Freezing one spin at a time: a lower bound for a nine-site piece of the triangular lattice in the Hubbard model

The sites, with one orbital each, lie on a triangular grid:

 1   2   3   4   5
   6   7       8
     9

The 13 nearest-neighbour bonds are 1–2–3–4–5, 6–7, 1–6, 2–6, 2–7, 3–7, 4–8, 5–8, 6–9 and 7–9. The Hamiltonian is H = −t Σ hᵢⱼ + U Σ nᵢ↑nᵢ↓, where hᵢⱼ = Σσ (c†ᵢσ cⱼσ + h.c.) hops along a bond. Here t = 1 and U = 3, so energies are in units of t.

We bound E₀, the lowest energy of this finite lattice model with six electrons, from below using only 9×9 matrices.

Bounds are rounded outwards (lower ones down, upper ones up), unless marked “about”. Gaps and percentages come from the printed numbers.

The one-electron levels are −3.279, −2.129, −0.688, −0.618, 0.769, 1, 1.423, 1.618 and 1.904, so six free electrons close a shell below a gap of 0.070. Minimizing the one-body part and the interaction separately gives about −12.19. From above, the best determinant found, with Sᶻ = 1, gives −9.715 and a Lanczos vector of spin 1 over 7056 determinants gives E₀ ≤ −10.227, a correlation energy of 0.512.

Every multiplet has a state with three electrons of each spin. Write H = H↑ + H↓, where H↑ has the up spins' one-body terms and half of the interaction. The down electrons don't move in H↑ (a Falicov–Kimball model), so its minimum is found by freezing them on three sites, raising those by 1.5, and filling the lowest three levels. H↓ has the same minimum. There are 84 patterns, in 39 symmetry classes, and all were bounded in interval arithmetic in <0.01 s. These are the lowest eight and the highest two. A bond is cut if just one of its ends holds a frozen electron.

frozen on | equivalent patterns | bonds cut | moving electrons there | energy ≥
{1, 2, 9} | 2 | 6 | 0.36 | −5.3646
{1, 5, 7} | 4 | 8 | 0.38 | −5.3067
{1, 5, 9} | 2 | 6 | 0.37 | −5.2884
{1, 2, 7} | 2 | 6 | 0.44 | −5.2693
{1, 4, 7} | 2 | 9 | 0.42 | −5.2507
{1, 2, 5} | 4 | 6 | 0.39 | −5.2468
{1, 4, 9} | 1 | 7 | 0.41 | −5.2394
{3, 5, 6} | 2 | 9 | 0.41 | −5.2214
{1, 2, 3} | 2 | 5 | 0.62 | −4.9179
{2, 4, 6} | 2 | 9 | 0.60 | −4.9101

With {1, 2, 9} frozen, the filled levels are −2.808, −2.075 and −0.481, and the next is 0.515. Before rounding, the filled levels add up to the table's first energy, so E₀ ≥ 2×(−5.3646) = −10.7292. That closes 74% of the distance from −12.19 to the upper bound and leaves 98% of the correlation energy.

Nothing yet makes the frozen and the moving electrons share one density, as the two spins do at Sᶻ = 0 in any multiplet. Adding Σ wᵢ(nᵢ↑ − nᵢ↓) to H↑ and subtracting it from H↓ leaves H unchanged, and keeps the halves mirror images. A moving electron now pays wᵢ and a frozen one −wᵢ. The table gives mean densities per spin and site for the pattern above, each rounded on its own, and tuned values of w, with w₁ = 0.

equivalent sites | frozen | moving | trial state | w
1, 9 | 1 | 0.10 | 0.35 | 0
2, 7 | 1/2 | 0.24 | 0.31 | 0.04
3 | 0 | 0.64 | 0.36 | 0.1
4 | 0 | 0.39 | 0.35 | 0.09
5, 8 | 0 | 0.38 | 0.33 | 0.04
6 | 0 | 0.53 | 0.31 | 0

lowest patterns now | bonds cut | filled levels' sum ≥ | Σw over the pattern | energy ≥
{3, 5, 6} | 9 | −5.1182 | 0.14 | −5.2582
{1, 2, 9} | 6 | −5.2166 | 0.04 | −5.2566
{1, 4, 7} | 9 | −5.1264 | 0.13 | −5.2564
{1, 5, 7} | 8 | −5.1736 | 0.08 | −5.2536
{3, 5, 8} | 5 | −5.0689 | 0.18 | −5.2489
{3, 4, 6} | 8 | −5.0581 | 0.19 | −5.2481

So E₀ ≥ 2×(−5.2582) = −10.5164, and the gap shrinks by 42%, to 57% of the correlation energy. For other U and electron numbers N the same steps give:

U | N | a lowest pattern at w = 0 | bonds cut | E₀ ≥ | with tuned w | E₀ ≤ (determinant)
−4 | 6 | {3, 5, 6} | 9 | −19.186 | −19.087 | −17.332
0.5 | 6 | {1, 2, 9} | 6 | −11.882 | −11.802 | −11.708
2 | 6 | {1, 2, 9} | 6 | −11.125 | −10.972 | −10.494
4 | 6 | {1, 2, 9} | 6 | −10.401 | −10.145 | −8.968
8 | 6 | {1, 2, 9} | 6 | −9.521 | −9.189 | −6.840
16 | 6 | {4, 5, 8} | 1 | −9.079 | −8.504 | −5.386
3 | 2 | {5} | 2 | −6.552 | −6.165 | −6.030
3 | 4 | {1, 9} | 4 | −10.384 | −9.739 | −9.326
3 | 8 | {2, 4, 5, 7} | 9 | −9.778 | −9.233 | −7.961
3 | 10 | {1, 2, 4, 6, 7} | 7 | −5.932 | −5.429 | −3.960
3 | 12 | {1, 2, 3, 6, 7, 9} | 1 | −0.310 | 0.589 | 1.751